Four protons and four neutrons in the 0d5/2 shell with a schematic force: bounds on the lowest I = 4, T = 0 level

Four protons and four neutrons occupy one j = 5/2 orbit, a finite basis of 12 states. In MeV,
H = 2 n₀ + 3 n₂ + 2 n₃ + n₅,
where n_J counts the pairs of angular momentum J = 0, …, 5 (isospin 1 for even J, 0 for odd). Bound E, the lowest of the three levels with total spin I = 4 and isospin T = 0.

After allowing for any numerical error, bounds are rounded outwards (lower ones down, upper ones up). Gaps and percentages come from the printed numbers.

⟨H⟩ depends only on the mean n_J ≥ 0, so minimizing it under any conditions that every state obeys bounds E from below. There are 8·7/2 = 28 pairs, so E ≥ 28·0 = 0. Written as a sum over pairs, T² fixes Y = n₀ + n₂ + n₄ at T(T + 1)/2 + 3·8·6/8 = 18. Likewise I² fixes X = 2 n₁ + 6 n₂ + 12 n₃ + 20 n₄ + 30 n₅ at I(I + 1) + 8·6·j(j + 1) = 20 + 420 = 440. These sum rules give 2.14, at n₁ = 55/7, n₄ = 18 and n₅ = 15/7.

The square of the rank-k multipole operator (k = 2, …, 5) can't be negative. Recoupled into pairs, it is G_k = 8 + 2 Σ R_k(J) n_J ≥ 0, with R_k(J) = −6(−1)^J{5/2 5/2 J; 5/2 5/2 k} (a 6j symbol). The isovector one (k ≥ 1) is G′_k = 24 + 2 (Σ_(J even) − 3 Σ_(J odd)) R_k(J) n_J ≥ 0. The four holes form pairs too. In a channel of w = 2J + 1 (singlet) or 3(2J + 1) (triplet) states, reordering the operators counts h_J = n_J + w(1 − 2·8/12) ≥ 0 of them, so n₀ ≥ 1, n₁ ≥ 1, n₂ ≥ 5, n₃ ≥ 7/3, n₄ ≥ 9 and n₅ ≥ 11/3. The SO(5) quasi-spin Casimir gives n₀ = [(8 − v)(10 − v)/4 + t(t + 1)]/6 at seniority v and reduced isospin t. State counting allows (v, t) = (2, 1) and (4, 0), with n₀ = 7/3 and 1, so n₀ ≤ 7/3.

Of these 16 inequalities the minimum violates eight. Each step imposes the violated one that raises the bound most. Only the closest runners-up are named, and bounds come from the unrounded minima.
1. G₃ = 8 − (210 n₀ + 66 n₁ − 87 n₂ − 79 n₃ + 95 n₄ − 25 n₅)/105 is −89/7 there. Imposing G₃ ≥ 0 gives E ≥ 21.94, at n₁ = 8/5, n₂ = 12/7, n₃ = 42/5 and n₄ = 114/7. In its place, n₂ ≥ 5 would give 19.64, G′₅ (which was −11) would give 10.62 and G′₂ (which was −30) would give 10.53.
2. Imposing n₀ ≥ 1 gives E ≥ 25.30, at n₀ = 1, n₁ = 13/55, n₂ = 97/77, n₃ = 537/55 and n₄ ≈ 15.74. In its place, n₂ ≥ 5 would give 22.52, n₅ ≥ 11/3 would give 22.47 and G₂ (which was −13) would give 22.41.
3. Imposing n₂ ≥ 5 gives E ≥ 25.97, at n₀ = 1, n₁ = 113/35, n₂ = 5, n₃ = 11/5, n₄ = 12 and n₅ = 32/7. In its place, n₅ ≥ 11/3 would give 25.83.
4. G′₂ = 24 + (70 n₀ − 138 n₁ + 7 n₂ + 87 n₃ − 35 n₄ − 75 n₅)/35 is −72/35 there. Imposing G′₂ ≥ 0 gives E ≥ 26.55, at n₀ = 1, n₁ = 3, n₂ = 5, n₃ = 23/9, n₄ = 12 and n₅ = 40/9. In its place, n₃ ≥ 7/3 would give 26.19.
Now all 16 hold, and G₃ is no longer tight. The linear program's multipliers give a certificate, in which no term after the first is negative in this sector. Using Σ n_J = 28,
H = 239/9 + (283/189) h₀ + (392/135) h₂ + (23/81) G′₂ − (652/567) (Y − 18) + (11/630) (X − 440) ≥ 239/9.
Leaving out one group at a time, the linear program falls to 23.39 without the hole pairs and to 26.19 without the G′_k, and can spare seniority, the even-rank G_k or the odd-rank G_k.

Trial states in this sector bound E from above. One of greatest G₂, with n_J ≈ 1.87, 1.57, 6.23, 2.86, 9.90, 5.57, gives E ≤ 33.71. The best I = 4, T = 0 vector in 14 determinants (30 ms), with n_J ≈ 1.00, 2.18, 5.93, 3.11, 11.06, 4.72, gives E ≤ 30.74. The best vector's excess of 4.19 MeV over 26.55 comes from the certificate's terms (multiplier times value in the unrounded state), led by (392/135)·0.935 for h₂ (65%) and (23/81)·5.17 for G′₂ (35%).

For O of the form a†a†a† (T1) or a†a†a (T2), the three-body terms of O†O + OO† ≥ 0 cancel, which leaves 25 matrix conditions on the n_J, of size ≤ 6. Step 4 violates eight, above all T2 at rank 1/2 and isospin 1/2. That one implies −87 n₀ − 138 n₁ + 132 n₂ + 227 n₃ − 79 n₄ − 15 n₅ ≥ 0, where step 4 has −276, and this cut alone gives 27.96. With all 25, a minimum (uncertified) has n_J ≈ 1.00, 2.35, 5.13, 3.47, 11.87, 4.19.
conditions | E ≥ | gap | time
sum rules | 2.14 | 1833% | <1 ms
linear program | 26.55 | 269% | 2 ms
+ T1 | 26.55 | 269% | 10 ms
+ T2 | 28.52 | 142% | 40 ms
Gaps to the upper bound are shares of the 1.56 MeV of binding below 32.30, the mean energy of all T = 0 states. So 28.52 ≤ E ≤ 30.74 MeV, with the lower bound from the T2 row, whose own certificate isn't printed.

For 8 nucleons and I = 4, each isospin has its own value of Y, and so its own two lower bounds and upper bound:
T | levels | linear program | + T1, T2 | E ≤
0 | 3 | 26.55 | 28.52 | 30.74
1 | 2 | 26.60 | 28.92 | 31.88
2 | 1 | 31.00 | 31.00 | 31.01
The best trial state has T = 0, but these figures don't exclude T = 1 as the lowest.